A strict-correlation bound on the ground state of four electrons hopping on 9 sites of a Lieb lattice

A finite lattice model has four spin-polarized electrons, at most one per site. The sites are A (1,0), B (1,1), C (3,1), D (0,2), E (1,2), F (2,2), G (3,2), H (1,3), J (1,4):

    A
    B   C
  D E F G
    H
    J

The Coulomb pair energy 120/r is rounded to w = 120, 85, 60, 54, 42, 40, 38, 33, 30 at squared distances r² = 1, 2, 4, 5, 8, 9, 10, 13, 16. An attraction −w to each of D, E and J (−170 on the site itself) gives the rounded site energies v = A −144, B −245, C −125, D −344, E −350, F −234, G −142, H −325, J −284. With n_i counting the particles on site i, the Hamiltonian is Ĥ = T + Σ v_i n_i + W, where W is the total repulsion and T hops with amplitude −t = −5 along the bonds AB, BE, CG, DE, EF, EH, FG, HJ. E₀ is its lowest eigenvalue.

Bounds are rounded outwards (lower ones down, upper ones up). Gaps come from the printed numbers.

The pair energies are
    B  C  D   E   F   G   H   J
A 120 54 54  60  54  42  40  30
B     60 85 120  85  54  60  40
C        38  54  85 120  42  33
D           120  60  40  85  54
E               120  60 120  60
F                   120  85  54
G                        54  42
H                           120

Upper bounds. Without hopping, the best configuration (list of occupied sites) is BDHJ, with repulsion 85 + 60 + 40 + 85 + 54 + 120 = 444 and site energy −1198, so E₀ ≤ −754. A trial vector from diagonalizing 126 states gives E₀ ≤ −758.98, with ⟨n⟩ = A 0.05, B 0.86, C 3×10⁻⁶, D 1.00, E 0.26, F 0.01, G 8×10⁻⁵, H 0.82, J 1.00. Gaps are relative to the 4.98 that hopping gains.

Lower bounds. For any potential u, Ĥ = (T + Σ (v_i + u_i) n_i) + (W − Σ u_i n_i). The first part describes free fermions, and is at least the sum of its lowest filled levels, which are rounded down here. The second is classical, and is at least its minimum over the 126 configurations.
1. Take u = 0. The filled levels sum to −353.86 − 341.61 − 324.61 − 283.40 = −1303.48. The classical minimum is 262, at ADGJ. So E₀ ≥ −1041.48 (gap 5673%).
2. Take u = −v, which leaves bare hopping. The filled levels sum to −11.03 − 6.69 − 5.00 − 2.94 = −25.66. The classical minimum is 444 − 1198 = −754, at BDHJ. So E₀ ≥ −779.66 (gap 415%).
3. Take the mean field of the trial occupations, Σ_{j≠i} w_ij ⟨n_j⟩, rounded and shifted: u = (61, 37, 0, 56, 211, 116, 17, 116, 29). The filled levels sum to −288.17 − 255.54 − 209.07 − 208.31 = −961.09. The classical minimum is 378 − 417 = −39, at AEFJ. So E₀ ≥ −1000.09 (gap 4842%).
4. Maximize over u, which is Kohn–Sham theory with the strictly correlated functional, and round: u = (19, 116, 0, 147, 223, 109, 17, 192, 93). The filled levels sum to −197.37 − 191.44 − 137.65 − 132.47 = −658.93. The classical minimum is 378 − 482 = −104, at ADEJ (tied with BDFH, BDHJ, BEHJ, CDEJ, DEFJ and DEGJ). So E₀ ≥ −762.93 (gap 79%).

Before u is rounded, mixtures of the free ground states and of the classical minima share one density, A 0.22, B 0.65, C 0.01, D 1.00, E 0.35, F 0.09, G 0.03, H 0.65, J 1.00 (uncertified). The determinant of the filled levels is itself a trial state, with energy at most −752.8, which is worse than not hopping at all. The gap of 3.95 has two sources: the trial vector lies 2.04 above step 4's sum of levels and 1.91 above its classical minimum. Eight of the vector's likeliest configurations are
configuration | repulsion W | Σu | W − Σu above its minimum | probability
BDHJ | 85 + 60 + 40 + 85 + 54 + 120 = 444 | 548 | 0 | 0.716
BDEJ | 85 + 120 + 40 + 120 + 54 + 60 = 479 | 579 | 4 | 0.139
DEHJ | 120 + 85 + 54 + 120 + 60 + 120 = 559 | 655 | 8 | 0.089
ADEJ | 54 + 60 + 30 + 120 + 54 + 60 = 378 | 482 | 0 | 0.031
ADHJ | 54 + 40 + 30 + 85 + 54 + 120 = 383 | 451 | 36 | 0.013
BDFJ | 85 + 85 + 40 + 60 + 54 + 54 = 378 | 465 | 17 | 0.0049
BEHJ | 120 + 60 + 40 + 120 + 60 + 120 = 520 | 624 | 0 | 0.0033
DFHJ | 60 + 85 + 54 + 85 + 54 + 120 = 458 | 541 | 21 | 0.0024

Changing the hopping, with u optimized anew and each gap relative to that hopping's gain:
t | E₀ ≥, with u = 0 | E₀ ≥, best u | E₀ ≤ | gap
2 | −1041.1 | −756.01 | −754.92 | 118%
5 | −1041.5 | −762.93 | −758.98 | 79%
8 | −1042.2 | −770.88 | −764.87 | 55%
20 | −1048.5 | −810.06 | −799.42 | 23%
80 | −1218.7 | −1076.29 | −1058.79 | 5.7%
200 | −1782.4 | −1671.56 | −1652.14 | 2.2%